The curvature of the energy in N for atoms coupled to cavities on an open chain of four sites

The bonds ⟨ij⟩ are 1–2, 2–3, 3–4. N bosonic excitations hop by −Σ t(bᵢ†bⱼ + bⱼ†bᵢ). On sites 1 and 4 a two-level atom holds at most one, at energy δ, and elsewhere a cavity holds any number, at energy 0. With E(N) the lowest eigenvalue, is G = E(N + 1) + E(N − 1) − 2E(N) positive?
  (a) N = 2; t = 1 on 2–3 and 3 elsewhere; δ = 0
  (b) N = 2; t = 3; δ = −2

Bounds are rounded outwards (lower ones down, upper ones up). Percentages come from the rounded numbers as printed.

(a) Take N = 1. Use the symmetric wavefunction ψ of the N positions, labelled by the sites' occupations. A hop from a site with n bosons then carries a factor n. No off-diagonal element is positive, so by Perron–Frobenius some ground state is nonnegative and has every symmetry. Up to the site permutation (1 4)(2 3), the amplitudes (with their weights) are ψ₁ on 1000 (2), ψ₂ on 0100 (2). The weight w counts the configurations that share an amplitude, times N!/Π nᵢ!. H is symmetric for the squared norm Σ wψ², and ⟨H⟩ = Σ wψ(Hψ)/Σ wψ². On the amplitudes, H acts as
  (Hψ)₁ = −3ψ₂
  (Hψ)₂ = −3ψ₁ − ψ₂
For any positive ψ, the lowest level is a weighted average of the entry-by-entry ratios Hψ/ψ, as the overlap of ψ with that nonnegative ground state shows. So the least ratio is a lower bound (Barta), while ⟨H⟩ is an upper bound. ψ = (11, 13) gives Hψ = (−39, −46), with ratios of about −3.55, −3.54. The least gives E(1) ≥ −39/11 ≥ −3.5455, and ⟨H⟩ = (−858 − 1196)/(242 + 338) = −1027/290 ≤ −3.5413.

Take N = 2. The amplitudes (with their weights) are ψ₁ on 1100 (4), ψ₂ on 1010 (4), ψ₃ on 1001 (2), ψ₄ on 0200 (2), ψ₅ on 0110 (2). Now
  (Hψ)₁ = −ψ₂ − 3ψ₄
  (Hψ)₂ = −ψ₁ − 3ψ₃ − 3ψ₅
  (Hψ)₃ = −6ψ₂
  (Hψ)₄ = −6ψ₁ − 2ψ₅
  (Hψ)₅ = −6ψ₂ − 2ψ₄
ψ = (11, 20, 18, 17, 23) gives Hψ = (−71, −134, −120, −112, −154), with ratios of about −6.45, −6.7, −6.67, −6.59, −6.70. The least gives E(2) ≥ −67/10 = −6.7, and ⟨H⟩ = (−3124 − 10720 − 4320 − 3808 − 7084)/(484 + 1600 + 648 + 578 + 1058) = −1816/273 ≤ −6.6520.

Take N = 3. The amplitudes (with their weights) are ψ₁ on 1200 (6), ψ₂ on 1110 (12), ψ₃ on 1101 (12), ψ₄ on 1020 (6), ψ₅ on 0300 (2), ψ₆ on 0210 (6). Now
  (Hψ)₁ = −2ψ₂ − 3ψ₅
  (Hψ)₂ = −ψ₁ − 3ψ₃ − ψ₄ − 3ψ₆
  (Hψ)₃ = −3ψ₂ − ψ₃ − 3ψ₄
  (Hψ)₄ = −2ψ₂ − 6ψ₃ − 3ψ₆
  (Hψ)₅ = −9ψ₁ − 3ψ₆
  (Hψ)₆ = −6ψ₂ − 3ψ₄ − ψ₅ − 2ψ₆
ψ = (12, 20, 17, 26, 23, 31) gives Hψ = (−109, −182, −155, −235, −201, −283), with ratios of about −9.08, −9.1, −9.12, −9.04, −8.74, −9.13. The least gives E(3) ≥ −283/31 ≥ −9.1291, and ⟨H⟩ = (−7848 − 43680 − 31620 − 36660 − 9246 − 52638)/(864 + 4800 + 3468 + 4056 + 1058 + 5766) ≤ −9.0791.

Hence G ≥ −9.1291 − 3.5455 − 2·(−6.652) = 0.6294 and G ≤ −9.0791 − 3.5413 − 2·(−6.7) = 0.7796, a range of 22% of the uncertified numerical value 0.686. So G > 0, and at any chemical potential μ strictly between −3.1065 and −2.4771, E − μN is lower at N = 2 than at 1 or 3.

(b) Take N = 1. Up to the site permutation (1 4)(2 3), the amplitudes (with their weights) are ψ₁ on 1000 (2), ψ₂ on 0100 (2). Now
  (Hψ)₁ = −2ψ₁ − 3ψ₂
  (Hψ)₂ = −3ψ₁ − 3ψ₂
ψ = (11, 13) gives Hψ = (−61, −72), with ratios of about −5.55, −5.54. The least gives E(1) ≥ −61/11 ≥ −5.5455, and ⟨H⟩ = (−1342 − 1872)/(242 + 338) = −1607/290 ≤ −5.5413.

Take N = 2. The amplitudes (with their weights) are ψ₁ on 1100 (4), ψ₂ on 1010 (4), ψ₃ on 1001 (2), ψ₄ on 0200 (2), ψ₅ on 0110 (2). Now
  (Hψ)₁ = −2ψ₁ − 3ψ₂ − 3ψ₄
  (Hψ)₂ = −3ψ₁ − 2ψ₂ − 3ψ₃ − 3ψ₅
  (Hψ)₃ = −6ψ₂ − 4ψ₃
  (Hψ)₄ = −6ψ₁ − 6ψ₅
  (Hψ)₅ = −6ψ₂ − 6ψ₄
ψ = (22, 30, 28, 33, 36) gives Hψ = (−233, −318, −292, −348, −378), with ratios of about −10.59, −10.6, −10.43, −10.55, −10.5. The least gives E(2) ≥ −53/5 = −10.6, and ⟨H⟩ = (−20504 − 38160 − 16352 − 22968 − 27216)/(1936 + 3600 + 1568 + 2178 + 2592) ≤ −10.5440.

Take N = 3. The amplitudes (with their weights) are ψ₁ on 1200 (6), ψ₂ on 1110 (12), ψ₃ on 1101 (12), ψ₄ on 1020 (6), ψ₅ on 0300 (2), ψ₆ on 0210 (6). Now
  (Hψ)₁ = −2ψ₁ − 6ψ₂ − 3ψ₅
  (Hψ)₂ = −3ψ₁ − 2ψ₂ − 3ψ₃ − 3ψ₄ − 3ψ₆
  (Hψ)₃ = −3ψ₂ − 7ψ₃ − 3ψ₄
  (Hψ)₄ = −6ψ₂ − 6ψ₃ − 2ψ₄ − 3ψ₆
  (Hψ)₅ = −9ψ₁ − 9ψ₆
  (Hψ)₆ = −6ψ₂ − 3ψ₄ − 3ψ₅ − 6ψ₆
ψ = (20, 25, 21, 30, 35, 38) gives Hψ = (−295, −377, −312, −450, −522, −573), with ratios of about −14.75, −15.08, −14.86, −15, −14.91, −15.08. The least gives E(3) ≥ −15.08, and ⟨H⟩ = (−35400 − 113100 − 78624 − 81000 − 36540 − 130644)/(2400 + 7500 + 5292 + 5400 + 2450 + 8664) ≤ −14.9911.

Hence G ≥ −15.08 − 5.5455 − 2·(−10.544) = 0.4625 and G ≤ −14.9911 − 5.5413 − 2·(−10.6) = 0.6676, a range of 37% of the numerical value 0.555. So G > 0, and at any chemical potential μ strictly between −4.9985 and −4.536, E − μN is lower at N = 2 than at 1 or 3.